Building Bazley's bound for ¹A₁′, ³A₂″ and ³E′ in two electrons on five charges 3/2 (trigonal bipyramid, R = 1.5 bohr)

Two electrons move in the continuum around fixed point charges: X(1) and X(2) are the poles of a trigonal bipyramid with every edge R, and X(3), X(4) and X(5) go round its equator, where R = 1.5. In atomic units Ĥ = h₁ + h₂ + 1/r₁₂, with h = −∇²/2 − (3/2)/r_X(1) − (3/2)/r_X(2) − (3/2)/r_X(3) − (3/2)/r_X(4) − (3/2)/r_X(5). Energies omit the Coulomb energy among the centres, 9·(9/4)/1.5 + (9/4)/2.449 ≈ 14.419. The point group is D3h, with X(1) at (0, 0, 1.22) and X(3) at (0.87, 0, 0) and the others placed by symmetry. In each of the sectors ¹A₁′ (totally symmetric), ³A₂″ (transforming like z) and ³E′ (transforming like x), the levels are E₀ ≤ E₁ ≤ …, with each multiplet counted once. Which configurations carry the lower bound on E₀?

Bounds are rounded outwards (lower ones down, upper ones up). Gaps and percentages come from the printed numbers.

The states of h below −1.49 are counted by the eigenvalues above 1 of its Birman–Schwinger kernel. Expanding that in 1425 Sturmians, with a bound on the rest, shows that eigenvalue number 27 is at most 0.952, so there are only 26: 6×a₁′ + 3×a₂″ + 5×e′ + 3×e″ + a₂′. Gaussian orbitals |i⟩ approximate those, and a₂″ + a₁′ + e″ + e′ more, marked °, allow for correlation. Bounds on their residuals prove h ≥ Σ eᵢ|i⟩⟨i| − 1.49(1 − P), where P projects on all 32. These are the main ones used below, with their radius about the centre of charge, their mean inverse distance from each kind of centre (which shows where they sit) and their e:

orbital | √⟨r²⟩ | ⟨1/r_X(1)⟩ | ⟨1/r_X(3)⟩ | e
1a₁′ | 0.989 | 0.83 | 1.06 | −5.899
1a₂″ | 1.35 | 1.13 | 0.71 | −4.566
1e′ | 1.24 | 0.65 | 1.06 | −4.362
2a₁′ | 1.54 | 1.09 | 0.73 | −3.611
3a₁′ | 2.0 | 0.54 | 0.63 | −2.865
2e′ | 1.8 | 0.53 | 0.69 | −2.689
1e″ | 1.9 | 0.62 | 0.60 | −2.688
2a₂″ | 2.6 | 0.54 | 0.46 | −2.253
3e′ | 2.5 | 0.43 | 0.53 | −2.217
3a₂″ | 2.2 | 0.64 | 0.52 | −1.973
4a₁′ | 3.1 | 0.47 | 0.40 | −1.826
5a₁′ | 2.9 | 0.39 | 0.47 | −1.722
7a₁′° | 2.4 | 0.57 | 0.85 | −0.825

Without repulsion a configuration has its bare energy, the sum of its e. A state with an electron outside P is only known to lie above −5.899 − 1.49 = −7.389, a ceiling on every bound from these orbitals. Bazley's projection restores part of the repulsion: by Cauchy–Schwarz, 1/r₁₂ is at least the operator that is (Q r₁₂ Q)⁻¹ on a set Q of configurations and 0 elsewhere, so that replacement lowers every level. A bound is set either by an eigenvalue of the matrix inside Q or by something left outside. Q starts from the lowest configuration. Each later step adds the lowest one outside if that holds the bound down, and otherwise the one that gains most at that step. The first few give a certificate: with their bare energies D on a diagonal and a rounded matrix M ≥ Q r₁₂ Q, completing squares in D + M⁻¹ − x leaves as many negative ones as there are eigenvalues below x. That is done with the exact M⁻¹ and shown rounded, without terms under 0.0005, and rounding M and x can leave it a little below the table's row for the same configurations. The conclusions use each table's last row, and not these short certificates.

¹A₁′ has 7·8/2 (a₁′⊗a₁′) + 4·5/2 (a₂″⊗a₂″) + 6·7/2 (e′⊗e′) + 4·5/2 (e″⊗e″) + 1·2/2 (a₂′⊗a₂′) = 70 configurations. From above, 128 correlated Gaussians give −10.8791, which leaves 0.9189 to recover from bare (1a₁′)².

added to Q | its bare energy | bound set by | E₀ ≥ | recovered
(1a₁′)² | −5.899 − 5.899 = −11.798 | Q's matrix | −11.023 | 84.3%
(1e′)² | −4.362 − 4.362 = −8.724 | Q's matrix | −10.995 | 87.4%
1a₁′ 3a₁′ | −5.899 − 2.865 = −8.764 | Q's matrix | −10.977 | 89.3%
(1a₂″)² | −4.566 − 4.566 = −9.132 | Q's matrix | −10.962 | 91.0%
1a₁′ 2a₁′ | −5.899 − 3.611 = −9.510 | Q's matrix | −10.956 | 91.6%
1e′ 3e′ | −4.362 − 2.217 = −6.579 | Q's matrix | −10.951 | 92.2%
1a₂″ 2a₂″ | −4.566 − 2.253 = −6.819 | Q's matrix | −10.948 | 92.5%
all 70 |  | Q's matrix | −10.920 | 95.5%

For the first three, with x = −10.978:

rows of M | rows of M⁻¹, to four decimals | diagonal of D + M⁻¹ − x
1.289  −0.293  −0.296 | 0.8320  0.1440  0.1022 | 0.0120
−0.293  1.495  0.279 | 0.1440  0.7115  −0.0773 | 2.9655
−0.296  0.279  2.016 | 0.1022  −0.0773  0.5217 | 2.7357

The quadratic form is about 2.966(v₂ + 0.049v₁ − 0.026v₃)² + 2.734(v₃ + 0.039v₁)² + 0.0009v₁². Outside Q nothing is below 1a₁′ 2a₁′ at −9.510, so E₀ ≥ −10.978, against the table's −10.977.

³A₂″ has 7·4 (a₁′⊗a₂″) + 6·4 (e′⊗e″) = 52 configurations. From above, 128 correlated Gaussians give −9.8441, which leaves 0.6209 to recover from bare 1a₁′ 1a₂″.

added to Q | its bare energy | bound set by | E₀ ≥ | recovered
1a₁′ 1a₂″ | −5.899 − 4.566 = −10.465 | Q's matrix | −9.904 | 90.4%
1a₂″ 2a₁′ | −4.566 − 3.611 = −8.177 | Q's matrix | −9.888 | 92.9%
1a₁′ 2a₂″ | −5.899 − 2.253 = −8.152 | Q's matrix | −9.882 | 93.9%
1e′ 1e″ | −4.362 − 2.688 = −7.050 | Q's matrix | −9.877 | 94.7%
1a₂″ 3a₁′ | −4.566 − 2.865 = −7.431 | Q's matrix | −9.873 | 95.3%
2a₁′ 2a₂″ | −3.611 − 2.253 = −5.864 | Q's matrix | −9.871 | 95.7%
1a₂″ 4a₁′ | −4.566 − 1.826 = −6.392 | Q's matrix | −9.870 | 95.8%
all 52 |  | Q's matrix | −9.860 | 97.4%

For the first three, with x = −9.883:

rows of M | rows of M⁻¹, to four decimals | diagonal of D + M⁻¹ − x
1.783  −0.382  −0.256 | 0.5887  0.0939  0.0537 | 0.0067
−0.382  2.323  0.126 | 0.0939  0.4466  −0.0125 | 2.1526
−0.256  0.126  2.585 | 0.0537  −0.0125  0.3928 | 2.1238

The quadratic form is about 2.153(v₂ + 0.044v₁ − 0.006v₃)² + 2.124(v₃ + 0.026v₁)² + 0.0012v₁². Outside Q nothing is below 1a₁′ 3a₂″ at −7.872, so E₀ ≥ −9.883, against the table's −9.882.

³E′ has 7·6 (a₁′⊗e′) + 4·4 (a₂″⊗e″) + 6·5/2 (e′⊗e′) + 6·1 (e′⊗a₂′) + 4·3/2 (e″⊗e″) = 85 configurations. From above, 128 correlated Gaussians give −9.6010, which leaves 0.6600 to recover from bare 1a₁′ 1e′.

added to Q | its bare energy | bound set by | E₀ ≥ | recovered
1a₁′ 1e′ | −5.899 − 4.362 = −10.261 | Q's matrix | −9.665 | 90.3%
1e′ 3a₁′ | −4.362 − 2.865 = −7.227 | Q's matrix | −9.651 | 92.4%
1a₁′ 3e′ | −5.899 − 2.217 = −8.116 | Q's matrix | −9.645 | 93.3%
1e′ 2e′ | −4.362 − 2.689 = −7.051 | Q's matrix | −9.640 | 94.1%
1a₂″ 1e″ | −4.566 − 2.688 = −7.254 | Q's matrix | −9.637 | 94.5%
1e′ 7a₁′° | −4.362 − 0.825 = −5.187 | Q's matrix | −9.635 | 94.8%
1e′ 5a₁′ | −4.362 − 1.722 = −6.084 | Q's matrix | −9.632 | 95.3%
all 85 |  | Q's matrix | −9.621 | 97.0%

For the first three, with x = −9.646:

rows of M | rows of M⁻¹, to four decimals | diagonal of D + M⁻¹ − x
1.677  −0.316  −0.247 | 0.6196  0.0818  0.0538 | 0.0046
−0.316  2.267  0.193 | 0.0818  0.4548  −0.0265 | 2.8738
−0.247  0.193  2.552 | 0.0538  −0.0265  0.3991 | 1.9291

The quadratic form is about 2.874(v₂ + 0.028v₁ − 0.009v₃)² + 1.929(v₃ + 0.028v₁)² + 0.0008v₁². Outside Q nothing is below 1a₁′ 2e′ at −8.588, so E₀ ≥ −9.646, against the table's −9.645.

Taking out of the full Q every configuration with an orbital of one symmetry lowers the bounds by:

orbitals | ¹A₁′ | ³A₂″ | ³E′
a₁′ | 0.878 (to bare (1a₁′)²) | 0.605 (to bare 1a₁′ 1a₂″) | 0.640 (to bare 1a₁′ 1e′)
e′ | 0.035 | 0.008 | 0.640 (to bare 1a₁′ 1e′)
a₂″ | 0.020 | 0.605 (to bare 1a₁′ 1a₂″) | 0.005
e″ | 0.003 | 0.008 | 0.005
a₂′ | under 0.001 | unused | under 0.001

The full bounds took 17 s. In the vector that attains each (uncertified), the slack comes from the projected repulsion and from replacing h by e. Those two parts reach from the unrounded bound up to that vector's own true energy, and so need not add up to the gap to the Gaussians' upper bound. That gap is also given relative to the ionization energy (the ion's ground energy, from a separate trial function, less this level's upper bound: −5.898 + 10.879 = 4.981 for ¹A₁′, −5.898 + 9.844 = 3.946 for ³A₂″, −5.898 + 9.601 = 3.703 for ³E′).

sector | leading weights | true − projected repulsion | ⟨h₁ + h₂⟩ − bare | gap
¹A₁′ | (1a₁′)² 0.987, (1e′)² 0.0038, 1a₁′ 3a₁′ 0.0029 | 0.8896 − 0.8411 = 0.0485 | 0.0022 | 0.0409 (0.82%)
³A₂″ | 1a₁′ 1a₂″ 0.995, 1a₂″ 2a₁′ 0.0026, 1a₁′ 2a₂″ 0.00082 | 0.6080 − 0.5934 = 0.0146 | 0.0032 | 0.0159 (0.40%)
³E′ | 1a₁′ 1e′ 0.996, 1e′ 3a₁′ 0.0012, 1a₁′ 3e′ 0.00096 | 0.6506 − 0.6301 = 0.0205 | 0.0022 | 0.0200 (0.54%)